Certified correlations of a spin-(½, ½, 1) Heisenberg strip with three sites, four triangles and one square per cell

Each cell n ∈ ℤ has spins aₙ, bₙ and cₙ of lengths ½, ½ and 1 (ħ = 1), and

H = Σₙ [0.75 (aₙ·bₙ + aₙ·aₙ₊₁ + bₙ·bₙ₊₁) − aₙ·cₙ − bₙ·cₙ − cₙ·aₙ₊₁ − cₙ·bₙ₊₁].

Bound the mean of O = aₙ·bₙ, averaged over n, in every ground state, and then other correlations.

Bounds, including those on probabilities, are rounded outwards (lower ones down, upper ones up). Widths and probabilities come from the printed bounds.

The spectrum of O runs from −0.75 to 0.25. A matrix-product state of bond dimension χ = 48 has energy at most U = −1.4813 per cell. A ground state of H is a trial state for H + tΣₙO, so if that operator's energy is at least L(t), then t⟨O⟩ ≥ L(t) − U.

For t = 1, that operator is the sum of the translates of

K = 0.875 a₁·b₁ + 0.875 a₂·b₂ − a₁·c₁ − b₁·c₁ − c₁·a₂ − c₁·b₂ + 0.75 a₁·a₂ + 0.75 b₁·b₂.

The sectors of K begin at 1.1875 for total spin 0, −1.632 for 1, −1.8125 for 2 and −1.1875 for 3. So ⟨O⟩ ≥ (−1.8125 + 1.4813)/1 ≥ −0.332.

For t = −0.25, take

K = 0.25 a₁·b₁ + 0.25 a₂·b₂ − a₁·c₁ − b₁·c₁ − c₁·a₂ − c₁·b₂ + 0.75 a₁·a₂ + 0.75 b₁·b₂.

The sectors of K begin at 1.5 for total spin 0, −1.161 for 1, −1.5 for 2 and −1.5 for 3. So ⟨O⟩ ≤ (−1.5 + 1.4813)/(−0.25) ≤ 0.075.

Averaged over translations, any state's density matrix on the consecutive sites a₁, b₁, c₁, a₂, b₂, c₂, a₃, b₃, c₃ (written a₁…c₃) has equal marginals on its first and last six spins. Minimizing the energy over all such matrices, at round values of t picked with hindsight from the optimization below, gives:

t | L(t) | ⟨O⟩
−0.5 | −1.563 | ≤ 0.164
−0.2 | −1.5042 | ≤ 0.115
−0.1 | −1.5126 | ≤ 0.313
0.2 | −1.5376 | ≥ −0.282
0.5 | −1.571 | ≥ −0.180
1 | −1.721 | ≥ −0.240

With t optimized for each side, and shown rounded, the interval closes as follows. Each row rests on separate certificates, which are not printed. Widths are fractions of the operator's spectral range.

best cluster tried of each length, by L(0) | L(0) | best t (lower, upper) | ⟨O⟩ | width | time
a₁…b₂ | −1.563 | 1.52, −0.25 | −0.304 to 0.075 | 38% | 0.1 s
a₁…c₂ | −1.563 | 1.52, −0.25 | −0.304 to 0.075 | 38% | 0.2 s
a₁…a₃ | −1.541 | 0.896, −0.25 | −0.254 to 0.075 | 33% | 0.2 s
a₁…b₃ | −1.521 | 0.49, −0.25 | −0.180 to 0.075 | 26% | 0.3 s
a₁…c₃ | −1.521 | 0.496, −0.25 | −0.179 to 0.075 | 25% | 0.9 s

Without any U, a₁…c₃ allows −0.75 to 0.25; with U = −1.451 (χ = 1), −0.234 to 0.197; with U = −1.4747 (χ = 2), −0.192 to 0.102.

The same method bounds other means. The last two columns, from the density matrix that gives L(0) and from the trial state, are uncertified.

operator | spectral range | proved on a₁…c₃ | width | at L(0) | trial state
aₙ·bₙ | 1 | −0.179 to 0.075 | 25% | −0.083 | −0.012
aₙ·cₙ | 1.5 | 0.174 to 0.464 | 19% | 0.333 | 0.366
aₙ·aₙ₊₁ | 1 | −0.333 to 0.161 | 49% | −0.083 | −0.005
bₙ·aₙ₊₁ | 1 | 0.161 to 0.25 | 8.9% | 0.250 | 0.242
cₙ·cₙ₊₁ | 3 | 0.725 to 1 | 9.2% | 1.000 | 0.999
bₙ·cₙ₊₁ | 1.5 | 0.090 to 0.464 | 25% | 0.333 | 0.365
bₙ·aₙ₊₂ | 1 | −0.214 to 0.091 | 31% | −0.083 | 0.027
aₙ·aₙ₊₂ | 1 | 0.071 to 0.25 | 18% | 0.250 | 0.228
cₙ·cₙ₊₂ | 3 | 0.054 to 1 | 32% | 1.000 | 0.998

These averages over n have consequences. The spins aₙ and cₙ add up to ½ with mean probability 2.4 to 21.8%. The signs of ⟨aₙ·bₙ⟩, ⟨aₙ·aₙ₊₁⟩ and ⟨bₙ·aₙ₊₂⟩ stay open.